Zero-range trimers of two identical ¹⁷⁴Yb bosons and one ⁷Li atom

Two identical ¹⁷⁴Yb bosons and one ⁷Li atom are at rest in the continuum, with orbital angular momentum L = 0. Units are such that ħ²/2m = 7/174 and 1. The ¹⁷⁴Yb–⁷Li and ¹⁷⁴Yb–¹⁷⁴Yb pairs have zero-range s-wave forces, which act only while the third particle's wave number q is below Λ = 1. The scattering length is a₁ = −30, −100, −3000, ∞, 5000, 100 or 40 for the first, with a₂ = −50. Enclose the trimers' energies E = −B.

Bounds and ranges are rounded outwards (lower ends down, upper ends up), with λ and each entry of Schur's maximum rounded up. Percentage excesses come from the printed bounds.

Counting levels. Below the dimer threshold, the number of levels under −B equals the number of eigenvalues above 1 of the Skorniakov–Ter-Martirosian kernel K(q, q′) on 0 < q < Λ (Birman–Schwinger). With k = ħ²/2m, a pair ij and its spectator l have kinetic energy κp² + νq², where κ = kᵢ + kⱼ and ν = kₗ + kᵢkⱼ/κ, and d(q) is the pair's inverse scattering amplitude. Passing a particle k from a pair κ to a pair κ′ contributes w/(π sin φ) times the Legendre function Q₀(z) = artanh(1/z), where sin φ = k/√(κκ′) and w counts the exchanges:
¹⁷⁴Yb–⁷Li has κ = 181/174 and ν ≈ 0.07890, so d₁(q) = √(0.07585q² + (174/181)B) − 1/a₁;
¹⁷⁴Yb–¹⁷⁴Yb has κ = 7/87 and ν ≈ 1.020, so d₂(q) = √((355/28)q² + (87/7)B) − 1/a₂;
w = 1 and sin φ ≈ 0.9613 give K₁₁ ≈ 0.3311 Q₀[((181/174)q² + (181/174)q′² + B)/(2qq′)]/√(d₁(q) d₁(q′));
w = √2 and sin φ ≈ 0.1391 give K₁₂ ≈ 3.237 Q₀[((7/87)q² + (181/174)q′² + B)/((7/87)qq′)]/√(d₁(q) d₂(q′)).
K is symmetric, and its other blocks vanish. These decimals are rounded, and everything is calculated from the unrounded κ, ν and sin φ.

Scale invariance. At B = 1/a = 0 and without the cut-off, each block multiplies q^(is − 1/2) by 2w sinh(φs)/[s sin 2φ cosh(πs/2)], with q measured in units of √κ. At s = 0 these form the matrix [4.8790, 1.4327; 1.4327, 0], whose top eigenvalue is at most λ = 5.269. It falls to 1 at s₀ ∈ [2.10882, 2.10883], so when every a is infinite there is an Efimov tower, with energy ratios tending to exp(2π/s₀) ≈ 19.68. Since Q₀ is positive and falls as B grows, Schur's test rules out levels below −B if d(q) ≥ λq√(ν/κ) for all q < Λ. Take a₁ = 100, where the threshold is at B ≈ 0.0001040. The worst q is Λ, so B ≤ max of κ(λΛ√(ν/κ) + 1/a)² − νΛ², that is of 2.15 and 27.3.

Sharper tests. A trace of K² or K⁴ below 1 also excludes levels. For two-sided bounds, K is interpolated at n Gauss points on each of about 13 panels (more at shallower depths). Analyticity bounds the error in the Hilbert–Schmidt norm by a δ ∝ 3⁻ⁿ, and no eigenvalue moves by more. For the lowest level:
test | B ≥ | B ≤ | its excess over the best lower bound | time
Schur's test | – | 27.3 | 38796% | <0.01 s
tr K² < 1 | – | 0.072416 | 3.2% | 0.2 s
tr K⁴ < 1 | – | 0.070223 | 0.050% | 0.2 s
n = 7, δ ≈ 0.060 | 0.061 | 0.081 | 15% | 0.2 s
n = 10, δ ≈ 0.0022 | 0.0698 | 0.0706 | 0.59% | 0.3 s
n = 14, δ ≈ 2.7×10⁻⁵ | 0.070183 | 0.070193 | 0.0074% | 0.4 s
n = 19, δ ≈ 1.1×10⁻⁷ | 0.07018782 | 0.07018793 | 0.00016% | 0.6 s
At that level K's largest eigenvalues in size are about 1.000, 0.174, −0.058, 0.045 and 0.014; all but the 1 are slack in the traces. The leading eigenvector is 95% ¹⁷⁴Yb–⁷Li and 5% ¹⁷⁴Yb–¹⁷⁴Yb. As the depth below threshold shrinks, the three highest eigenvalues rise (uncertified; the trace runs over all, unrounded):
depth | first | second | third | tr K²
7 | 0.0109 | 3.1×10⁻⁵ | 9.4×10⁻⁸ | 0.0001188
0.7 | 0.1713 | 0.00817 | 0.00054 | 0.02951
0.07 | 1.001 | 0.1742 | 0.0453 | 1.037
0.007 | 2.401 | 0.7462 | 0.3030 | 6.459
0.0007 | 3.663 | 1.615 | 0.7853 | 16.98
7×10⁻⁶ | 8.035 | 3.961 | 2.300 | 88.76
7×10⁻⁸ | 14.44 | 5.081 | 3.039 | 248.9

The spectrum, with n = 19 (14 for the last column) and up to five levels. Depths are measured from the threshold.
a₁ | threshold B | depths of the levels | any other is shallower than
−30 | 0 | [0.05397, 0.05398]; [0.0003310, 0.0003311] | 8×10⁻¹¹
−100 | 0 | [0.06242, 0.06243]; [0.001640, 0.001641] | 8×10⁻¹¹
−3000 | 0 | [0.06611, 0.06612]; [0.002431, 0.002432]; [0.0001153, 0.0001154]; [4.564×10⁻⁶, 4.565×10⁻⁶]; [3.125×10⁻⁸, 3.127×10⁻⁸] | –
∞ | 0 | [0.06624, 0.06625]; [0.002461, 0.002462]; [0.0001224, 0.0001225]; [6.130×10⁻⁶, 6.131×10⁻⁶]; [3.053×10⁻⁷, 3.054×10⁻⁷] | –
5000 | 4.161×10⁻⁸ | [0.06632, 0.06633]; [0.002479, 0.002480]; [0.0001268, 0.0001269]; [7.123×10⁻⁶, 7.125×10⁻⁶]; [5.254×10⁻⁷, 5.256×10⁻⁷] | –
100 | 0.0001040 | [0.07008, 0.07009]; [0.003329, 0.003330]; [0.0003205, 0.0003206]; [4.011×10⁻⁵, 4.012×10⁻⁵]; [1.162×10⁻⁶, 1.164×10⁻⁶] | –
40 | 0.0006501 | [0.07567, 0.07568]; [0.004524, 0.004525]; [0.0005449, 0.0005450]; [4.449×10⁻⁵, 4.450×10⁻⁵] | 7×10⁻⁸
At a₁ = −30, −100 and −3000 the trimer is Borromean, as no pair binds.